Covering a molecule with small reduced density matrices: 8 electrons in 7 orbitals of the molecule C₂H₆FNO (SMILES CCONF)

The molecule C₂H₆FNO (SMILES CCONF, with its heavy atoms numbered from the left). Bond lengths in Å: C1–C2 1.52; C1–H6 1.09; C2–H9 1.10. We keep 8 electrons in 7 localized RHF/6-31G* orbitals, and freeze the other 34. Filled in the mean field: 1 = σ(C1–C2), 2 = σ(C2–H9), 3 = σ(C1–H6), 4 = sp(N). Empty: 5 = σ*(C1–C2), 6 = σ*(C2–H9), 7 = σ*(C1–H6).

H = Σ h_pq E_pq + ½ Σ (pq|rs)(E_pq E_rs − δ_qr E_ps), where E_pq = a_p†a_q + b_p†b_q, and a and b annihilate up and down electrons. Our bounds are for this finite model, defined by these rounded integrals, with h_pq = h_qp, (pq|rs) = (qp|rs) = (rs|pq) and all others zero. Repulsion integrals under 8 were replaced by their mean field. All energies are in millihartree.
h11 = −3400, h22 = −3139, h33 = −2910, h44 = −2536, h55 = −2479, h66 = −2233, h77 = −2028, h12 = −158, h13 = −160, h14 = 9, h15 = 73, h16 = −52, h17 = −51, h23 = −22, h24 = −10, h25 = 63, h26 = −222, h27 = 10, h34 = −2, h35 = −95, h36 = 10, h37 = −214, h45 = 20, h46 = −1, h56 = 30, h57 = −44, h67 = −42
(11|11) = 710, (11|22) = 405, (11|33) = 403, (11|44) = 182, (11|55) = 634, (11|66) = 413, (11|77) = 411, (22|22) = 705, (22|33) = 241, (22|44) = 235, (22|55) = 410, (22|66) = 640, (22|77) = 238, (33|33) = 692, (33|44) = 140, (33|55) = 413, (33|66) = 238, (33|77) = 635, (44|44) = 803, (44|55) = 187, (44|66) = 228, (44|77) = 139, (55|55) = 620, (55|66) = 417, (55|77) = 422, (66|66) = 633, (66|77) = 236, (77|77) = 635
(12|12) = 15, (13|13) = 16, (15|15) = 151, (16|16) = 18, (17|17) = 17, (25|25) = 19, (26|26) = 157, (35|35) = 20, (37|37) = 156, (56|56) = 21, (57|57) = 21
(11|12) = 14, (11|13) = 16, (11|15) = −9, (11|25) = −29, (11|26) = 95, (11|35) = 30, (11|37) = 92, (22|12) = 21, (22|13) = 8, (22|15) = −96, (22|16) = 26, (22|24) = −8, (22|27) = −10, (22|35) = 18, (22|37) = 22, (22|46) = −8, (22|56) = −12, (22|57) = 8, (33|12) = 8, (33|13) = 22, (33|15) = 91, (33|17) = 26, (33|25) = −18, (33|26) = 23, (33|35) = 8, (33|36) = −10, (33|57) = 12, (44|15) = −27, (44|25) = 11, (44|45) = −20, (44|46) = 18, (55|12) = 9, (55|13) = 11, (55|25) = −21, (55|26) = 100, (55|35) = 22, (55|37) = 98, (66|12) = 14, (66|15) = −102, (66|16) = 18, (66|27) = −9, (66|35) = 18, (66|37) = 24, (66|46) = −8, (77|13) = 14, (77|15) = 98, (77|17) = 18, (77|25) = −18, (77|26) = 25, (77|36) = −9, (77|37) = −11
(12|15) = −9, (12|16) = 14, (12|25) = −14, (12|56) = −14, (13|15) = 9, (13|17) = 14, (13|35) = 15, (13|57) = 14, (15|26) = −42, (15|37) = 39, (16|25) = −13, (16|56) = −18, (17|35) = 13, (17|57) = 18, (25|56) = 17, (26|37) = 10, (35|57) = 17

We want to raise a lower bound on the energy E of the lowest singlet by treating small clusters of orbitals exactly. Which clusters should they be, and how much does it matter that they agree where they overlap? The variational 2-RDM (two-electron reduced density matrix) lower bound, or bootstrap, is a semidefinite program. Its unknowns are the one- and two-body moments (expectation values), and it minimizes ⟨H⟩ under conditions that the true state meets. The moments that it finds, the minimizer, need not be those of any state. They can be taken real, and averaged over spin rotations. We start with the sum rules ⟨N⟩ = 8, ⟨E_pq N⟩ = 8⟨E_pq⟩ and ⟨S²⟩ = 0, and with ⟨O†O⟩ ≥ 0 for every O that removes two electrons (the P condition), adds two (Q) or moves one (G). At each step we try several further conditions, and keep the cheapest that gains at least half as much as the best.

For orbital 1, say, n1 = E11, m1 = 2 − n1, S1 is its spin, and z1, s1 and d1 project on zero, single and double occupation. A configuration lists the number of electrons in each orbital. The upper bound comes from a trial state, here the lowest singlet eigenvector, at −14743.810. Its main configurations, with their weights rounded down, are 2222000 97.4%, 2022020 0.78%, 2202002 0.78%, 0222200 0.64%, 1122110 0.11%, 1212101 0.10%. Numbers are computed in floating point unless they are called proved. Proved bounds are rounded outwards. Unproved energies and gains can be off by 1 in their last digit, as we round them so that they add up. Working uses the printed numbers, an expectation value given without working uses the unrounded moments, and a 0 may be a small number rounded.

Step 1. P, Q and G give −14746.262, which leaves a gap of 2.452. We show a few of the moments, rounded, in units of 10⁻⁴. We mostly pick ones that differ a lot from the trial state's, or that a test below depends on.
moment | meaning | trial state | minimizer
z3 | σ(C1–H6) empty | 80 | 87
m3n6 | holes in σ(C1–H6) times electrons in σ*(C2–H9) | 4 | 165
n6n7 | electrons in σ*(C2–H9) times electrons in σ*(C1–H6) | 4 | 165
S1·S3 | spin correlation of σ(C1–C2) and σ(C1–H6) | −6 | −7
S3·S5 | spin correlation of σ(C1–H6) and σ*(C1–C2) | 3 | 6
E51² | a pair from σ(C1–C2) to σ*(C1–C2) | −1620 | −1709
E73² | a pair from σ(C1–H6) to σ*(C1–H6) | −1774 | −1830
Against the trial state, the minimizer changes the terms of H that move no electrons by +2.67. Among the others, it saves most on moving a pair from σ(C1–C2) to σ*(C1–C2) (−1.35), then a pair from σ(C1–H6) to σ*(C1–H6) (−0.87), then a pair from σ(C2–H9) to σ*(C2–H9) (−0.84).
With K = n5 + n6 + n7 electrons excited, ⟨K(K − 1)⟩/⟨K⟩ would be 1 for double excitations alone. It is 1.03 in the trial state and 2.01 in the minimizer, whose excitations come in larger bunches.

Erdahl's T1 condition is ⟨O†O + OO†⟩ ≥ 0 for any sum O of products of three annihilators. The three-body terms cancel. T2 is like T1, but for products of a creator followed by two annihilators. The negative eigenvalues of the whole T1 matrix, over spin orbitals, add up to −640 in those units, with most weight on products of the orbitals 125 (9%), 156 (8%), 367 (8%) and 237 (8%). Those of T2 add up to −3237, led by 6†26 (4%), 7†37 (3%), 2†26 (3%) and 2†15 (2%).

To find the numbered tests, we scan thousands of simple inequalities at the minimizer, and pick a few that it breaks, favouring short ones with a large estimated gain.

(1) The spin of σ*(C1–C2) can couple to σ(C1–H6) only while that holds one electron, and S3·S5 is −¾ in a singlet and ¼ in a triplet. So S3·S5 ≤ ¼ s3.
⟨¼ s3 − S3·S5⟩ = ¼(8) − 6 = −4, which is impossible. The trial state gives 0.5.

(2) The spin of σ(C1–H6) can't pair fully with σ(C1–C2) and σ*(C1–H6) at once. They have spin j ≤ 1, and its product with a spin ½ is at least −(j + 1)/2. So S3·(S1 + S7) ≥ −s3.
⟨s3 + S1·S3 + S3·S7⟩ = 8 + (−7) + (−6) = −5, which is impossible. The trial state gives 0.6.

We can ask that a few orbitals have a positive reduced density matrix, with only the electron numbers and spins that the other orbitals can complete. Its higher moments are new unknowns, shared with any other condition on those orbitals.
A condition's cost is its number of Lagrange multipliers: one for an equation or inequality, and r(r + 1)/2 for each spin block with r rows, which makes 3724 for P, Q and G. Its least eigenvalue is that of its matrix at the current minimizer, in the moments' units, with a row for each distinct product of operators. Its gain is the rise in the bound when we add it and solve again. A density matrix has a row for each allowed state. Higher moments are chosen to make the least eigenvalue as large as possible, even where kept conditions share them.
We rank the small sets of orbitals by an estimate of their gain, and try the leading ones and a few others.
condition | cost | least eigenvalue | gain
density matrix of {3,5} | 15 | −2.2 | 0.022
density matrix of {1,2,6} | 105 | −0.68 | 0.539
density matrix of {1,3,7} | 105 | −0.68 | 0.561
density matrix of {2,5,6} | 105 | −0.67 | 0.497
density matrix of {3,5,6} | 105 | −0.64 | 0.029
density matrix of {3,5,7} | 105 | −0.67 | 0.499
We keep the density matrix of {1,3,7}, and the gap falls to 1.891.

T2′ extends T2 by letting each of its two squares add its own single annihilators, on any of the same orbitals, to O. Braces limit O to some orbitals. Doublet or quartet limits O to that spin. Occupation probabilities are only the diagonal of a density matrix: each pattern of up and down electrons on the orbitals gets a nonnegative probability. Three-positivity is ⟨O†O⟩ ≥ 0 for every O with terms of degree one and three, with the three-body moments as new unknowns.
How much of that density matrix was needed? Each of these follows from it, and is tried in its place.
condition | cost | least eigenvalue | gain | part of its gain
occupation probabilities of {1,3,7} | 36 | −0.04 | 0.002 | under 1%
T1 on {1,3,7} | 37 | −4.3 | 0.128 | 23%
quartet T2 on {1,3,7} | 45 | −4.1 | 0.084 | 15%
density matrices of {1,3}, {1,7} and {3,7} | 45 | −2.2 | 0.013 | 2%
T2′ on {1,3,7} | 606 | −8.4 | 0.265 | 47%
T1 on {1,3,7} plus T2′ on {1,3,7} | 643 | – | 0.266 | 47%
three-positivity on {1,3,7} | 1094 | −14 | 0.555 | 99%

Step 2.
moment | meaning | trial state | minimizer
z2 | σ(C2–H9) empty | 80 | 87
m2m3 | holes in σ(C2–H9) times holes in σ(C1–H6) | 4 | 165
m2n7 | holes in σ(C2–H9) times electrons in σ*(C1–H6) | 4 | 166
S1·S6 | spin correlation of σ(C1–C2) and σ*(C2–H9) | 3 | 8
E51² | a pair from σ(C1–C2) to σ*(C1–C2) | −1620 | −1684
⟨K(K − 1)⟩/⟨K⟩ is 1.94, against 1.03 in the trial state.

(3) The spin of σ(C2–H9) can't pair fully with σ(C1–C2) and σ*(C2–H9) at once. They have spin j ≤ 1. So S2·(S1 + S6) ≥ −s2.
⟨s2 + S1·S2 + S2·S6⟩ = 10 + (−8) + (−7) = −5, which is impossible. The trial state gives 0.6.

(4) The spin of σ(C1–C2) can couple to σ*(C2–H9) only while that holds one electron. So S1·S6 ≤ ¼ s6.
⟨¼ s6 − S1·S6⟩ = ¼(12) − 8 = −5, which is impossible. The trial state gives 0.3.

An independent density matrix keeps its higher moments to itself, which matters only if it has two or more orbitals in common with another.
condition | cost | least eigenvalue | gain if independent | gain
density matrix of {1,6} | 15 | −2.7 | – | 0.062
density matrix of {1,2,5} | 105 | −0.66 | – | 0.138
density matrix of {1,2,6} | 105 | −0.74 | – | 0.600
density matrix of {2,5,6} | 105 | −0.71 | – | 0.304
density matrix of {3,5,7} | 105 | −0.30 | 0.090 | 0.118
We keep the density matrix of {1,2,6}, and the gap falls to 1.291.

Step 3.
moment | meaning | trial state | minimizer
m2m3 | holes in σ(C2–H9) times holes in σ(C1–H6) | 4 | 155
m3n6 | holes in σ(C1–H6) times electrons in σ*(C2–H9) | 4 | 146
m3n7 | holes in σ(C1–H6) times electrons in σ*(C1–H6) | 330 | 356
E51² | a pair from σ(C1–C2) to σ*(C1–C2) | −1620 | −1664
E62² | a pair from σ(C2–H9) to σ*(C2–H9) | −1776 | −1811
⟨K(K − 1)⟩/⟨K⟩ is 1.85, against 1.03 in the trial state.

The negative eigenvalues of T1 add up to −503, led by 125 (12%), 367 (10%), 135 (8%) and 357 (7%). Those of T2 add up to −2446, led by 6†26 (4%), 7†37 (3%), 2†26 (3%) and 3†37 (3%).

(5) An odd number of electrons in σ(C1–H6), σ*(C2–H9) and σ*(C1–H6) leaves a net spin. With Y = m3 − n6 − n7 + 1 and T = S3 + S6 + S7, Y + 2Tz is odd, so its square is at least 1, and averaging over rotations gives 3Y² + 4T² ≥ 3.
⟨Y²⟩ = ⟨1 + 3 m3 − n6 − n7 + 2 z3 + 2 d6 + 2 d7 − 2 m3n6 − 2 m3n7 + 2 n6n7⟩ = 10000 + 3(185) − 185 − 183 + 2(88) + 2(88) + 2(88) − 2(146) − 2(356) + 2(127) = 9965
⟨T²⟩ = ⟨¾ s3 + ¾ s6 + ¾ s7 + 2 S3·S6 + 2 S3·S7 + 2 S6·S7⟩ = ¾(9) + ¾(9) + ¾(8) + 2(1) + 2(−4) + 2(−2) = 9.5
⟨3Y² + 4T² − 3⟩ = 3(9965) + 4(9.5) − 30000 = −67, which is impossible. The trial state gives 47.

condition | cost | least eigenvalue | gain if independent | gain
density matrix of {1,2,5} | 105 | −0.25 | 0.027 | 0.053
density matrix of {1,2,7} | 105 | −0.61 | 0.014 | 0.017
density matrix of {1,3,5} | 105 | −0.24 | 0.027 | 0.055
density matrix of {2,5,6} | 105 | −0.42 | 0.052 | 0.084
density matrix of {3,6,7} | 105 | −1.6 | 0.046 | 0.064
We keep the density matrix of {2,5,6}, and the gap falls to 1.207.

In one more step we solve with 6 conditions, but the one that we would keep narrows the gap by only 4%. We stop without it.

These three additions cost 315. Leaving out each addition in turn would lose 0.575, 0.380 and 0.084. For comparison, P, Q and G would leave 0.879 with the density matrices of all triples at a cost of 3675, or 0.253 with all of T1 at a cost of 6958, or 0.022 with all of T2′ at a cost of 74781.

For the conditions that we kept, the Lagrange multipliers write H as a constant plus terms with nonnegative expectation values (a sum-of-squares certificate, too long to print). Rounding them and the trial state, checking in exact arithmetic and rounding the result outwards proves −14745.017 ≤ E ≤ −14743.809.
Evaluating the certificate in the trial state shows where the remaining gap is, rounded so as to add up: 0.117 in P, 0.195 in Q, 0.585 in G, 0.141 in the density matrix of {1,3,7}, 0.125 in the density matrix of {1,2,6} and 0.044 in the density matrix of {2,5,6}.